Choosing moments to bound the energy of a C₁₂H₁₀ hydrocarbon with one square and one hexagon in the Hubbard model

The molecule is C₁₂H₁₀, with the SMILES C=Cc1ccc(C=C)c2c1C=C2. Its 12 carbons, numbered in that order, have one π orbital each, and the 13 bonds are 1–2–…–8, 9–10–11–12, 3–10, 6–9 and 9–12. The Hamiltonian is H = −t Σ hᵢⱼ + U Σ nᵢ↑nᵢ↓, where hᵢⱼ = Σσ (c†ᵢσ cⱼσ + h.c.) hops along a bond. Here t = 1 and U = 2, so energies are in units of t.

E₀ is the lowest energy of this finite lattice model with 12 π electrons. Which of 10 families of constraints raise a lower bound on it most cheaply?

Bounds are rounded outwards (lower ones down, upper ones up). Unless stated otherwise, gaps and percentages come from the printed numbers.

The Hückel levels are ±2.461, ±1.700, ±1.618, ±1, ±0.618 and ±0.239, so 12 free electrons close a shell below a gap of 0.478, at a total of −15.27. With the interaction, the best determinant found, which breaks spin symmetry with |n↑ − n↓| up to 0.59, gives E₀ ≤ −9.456, and a Lanczos vector of spin 0 over 853,776 determinants gives E₀ ≤ −10.299. Their difference, 0.843, serves as the correlation energy.

A ground state makes the matrix ⟨A†B⟩ positive semidefinite for A, B in any list of operators, and has ⟨A†(Σnᵢ − 12)⟩ = 0, so the least ⟨H⟩ under these conditions is a lower bound. The first list has 1, cᵢσ, nᵢ, nᵢ↑nᵢ↓, cᵢ↑cᵢ↓, the spins Sᵢ and their adjoints. Averaging over spin rotations, particle–hole conjugation and the symmetry (1↔8, 2↔7, 3↔6, 4↔5, 9↔10, 11↔12) leaves 171 unknown moments, and the bound is −15.271, which up to rounding is no better than dropping the interaction. No state has the optimal moments found. They make atom 2 empty, single and double with probabilities p₀ = 0.000, p₁ = 1.000 and p₂ = 0.000, for which Cauchy–Schwarz limits √(⟨h₁₂⟩² + ⟨h₂₃⟩²) to √(8p₁)(√p₀ + √p₂) = 0.00, yet they have √(1.796² + 0.850²) = 1.99.

At atom 3 the equations of motion are
  [c₃↑, H] = −c₂↑ − c₄↑ − c₁₀↑ + 2n₃↓c₃↑,
  [n₃↓c₃↑, H] = 2n₃↓c₃↑ − (n₃↓c₂↑ − S⁻₃c₂↓ + c†₂↓c₃↑c₃↓) − (n₃↓c₄↑ − S⁻₃c₄↓ + c†₄↓c₃↑c₃↓) − (n₃↓c₁₀↑ − S⁻₃c₁₀↓ + c†₁₀↓c₃↑c₃↓).
They suggest some of these 10 candidates, each taken together with adjoints, spin-rotated images and i ↔ j:
- Hubbard operators: nᵢ↓cᵢ↑ on the 12 atoms
- bond hops: c†ᵢσ cⱼσ′ on the 13 bonds
- spin-dressed electrons: Sᶻᵢcⱼ↑ + S⁻ᵢcⱼ↓ on the 13 bonds
- pair-dressed holes: c†ⱼ↓cᵢ↑cᵢ↓ on the 13 bonds
- exchange operators: Sᵢ·Sⱼ on the 13 bonds
- spin twists: Sᵢ×Sⱼ on the 13 bonds
- distant spin dressings: Sᶻᵢcₖ↑ + S⁻ᵢcₖ↓ on the 16 pairs i, k two bonds apart
- distant charge dressings: nᵢcₖ↑ on the 16 pairs i, k two bonds apart
- two-site density matrices: ρ ⪰ 0 on the 13 bonds
- three-site density matrices: ρ ⪰ 0 on the 18 connected triples

Each round tries every candidate left. The table gives the share of the remaining gap that it closes, and in brackets the moments that it adds. Of those that close at least 2% and a third of the round's largest share, the best per added moment is kept. A row ends when its family is kept. We stop after six rounds. Figures for sets whose bounds aren't printed use unrounded values.

candidate | round 1 | round 2 | round 3 | round 4 | round 5 | round 6
Hubbard operators | 88% (51) | 81% (43)
bond hops | 73% (226) | 58% (226) | 3% (226) | 9% (217) | 4% (199) | 4% (181)
spin-dressed electrons | 0% (147) | 38% (139) | 57% (204)
pair-dressed holes | 50% (130) | 21% (130) | 8% (195) | 9% (333) | 8% (463) | 18% (409)
exchange operators | 0% (108) | 0% (108) | 0% (108) | 0% (108) | 0% (108) | 0% (81)
spin twists | 0% (43) | 12% (43) | 0% (43) | 6% (43) | 2% (43) | 2% (34)
distant spin dressings | 0% (199) | 10% (199) | 42% (279) | 38% (451)
distant charge dressings | 0% (199) | 3% (199) | 12% (279) | 7% (448) | 7% (704) | 8% (668)
two-site density matrices | 38% (8)
three-site density matrices | 67% (330) | 47% (322) | 19% (306) | 20% (261) | 5% (243)

round | added | moments | largest block | seconds for the kept set | E₀ ≥ | gap/correlation energy
1 | two-site density matrices | 179 | 7 | 0.2 | −13.367 | 364%
2 | Hubbard operators | 222 | 12 | 0.3 | −10.887 | 70%
3 | spin-dressed electrons | 426 | 25 | 0.3 | −10.554 | 30%
4 | distant spin dressings | 877 | 41 | 1.2 | −10.458 | 19%
5 | three-site density matrices | 1120 | 41 | 2.6 | −10.450 | 18%
6 | pair-dressed holes | 1529 | 54 | 4.3 | −10.423 | 15%

The spin-dressed electrons work together with the two-site density matrices: they raise the bound by under 0.001 in round 1, but by 1.156 in round 2. Once the Hubbard operators are in, the gain from bond hops falls from 1.782 to 0.018. Leaving one family out of the final set multiplies its gap by 1.00 (two-site density matrices), 3.5 (Hubbard operators), 1.73 (spin-dressed electrons), 1.43 (distant spin dressings), 1.18 (three-site density matrices) and 1.22 (pair-dressed holes).

Here are some uncertified moments of the optima found, beside the symmetry-averaged trial state's. Some spin correlations are left out.

moment | round 1 | round 2 | round 6 | trial state
⟨n₁↑n₁↓⟩ | 0.089 | 0.117 | 0.138 | 0.143
⟨n₂↑n₂↓⟩ | 0.089 | 0.152 | 0.163 | 0.164
⟨n₃↑n₃↓⟩ | 0.046 | 0.158 | 0.183 | 0.190
⟨n₄↑n₄↓⟩ | 0.063 | 0.141 | 0.164 | 0.174
⟨n₉↑n₉↓⟩ | 0.036 | 0.134 | 0.169 | 0.179
⟨h₁₂⟩ | 1.532 | 1.566 | 1.615 | 1.644
⟨h₂₃⟩ | 1.110 | 0.898 | 0.821 | 0.789
⟨h₃₄⟩ | 1.137 | 1.033 | 1.012 | 0.990
⟨h₃,₁₀⟩ | 1.030 | 1.085 | 1.197 | 1.243
⟨h₄₅⟩ | 1.323 | 1.312 | 1.355 | 1.404
⟨S₁·S₂⟩ | – | – | −0.442 | −0.449
⟨S₂·S₃⟩ | – | – | −0.111 | −0.094
⟨S₃·S₄⟩ | – | – | −0.177 | −0.149
⟨S₃·S₁₀⟩ | – | – | −0.234 | −0.240

The mean occupations per one-electron orbital, each rounded on its own, are:

level | round 1 | round 2 | round 6 | trial state
−2.461 | 1.998 | 1.980 | 1.963 | 1.964
−1.700 | 1.976 | 1.959 | 1.951 | 1.950
−1.618 | 1.977 | 1.955 | 1.946 | 1.939
−1.000 | 1.998 | 1.894 | 1.908 | 1.910
−0.618 | 1.926 | 1.777 | 1.863 | 1.881
−0.239 | 1.569 | 1.431 | 1.650 | 1.755
0.239 | 0.431 | 0.569 | 0.350 | 0.245
0.618 | 0.074 | 0.223 | 0.137 | 0.120
1.000 | 0.002 | 0.106 | 0.092 | 0.090
1.618 | 0.023 | 0.045 | 0.054 | 0.061
1.700 | 0.024 | 0.041 | 0.049 | 0.050
2.461 | 0.002 | 0.020 | 0.037 | 0.036

With the multipliers checked in interval arithmetic, the families kept give −10.423 ≤ E₀ ≤ −10.299. For other values of U, here is the bracket with the first list and Hubbard operators, and the share of it that one more family closes.

U | 1 | 4 | 8 | 16
E₀ ≤ | −12.531 | −7.163 | −4.158 | −2.187
E₀ ≥ | −12.744 | −8.297 | −5.424 | −3.070
bond hops | 0% | 2% | 2% | 1%
spin-dressed electrons | 54% | 56% | 56% | 58%
pair-dressed holes | 9% | 6% | 4% | 2%
exchange operators | 0% | 0% | 0% | 0%
spin twists | 0% | 0% | 0% | 0%
distant spin dressings | 48% | 34% | 25% | 14%
distant charge dressings | 19% | 5% | 1% | 0.2%
two-site density matrices | 0% | 0% | 0% | 0%
three-site density matrices | 10% | 28% | 35% | 41%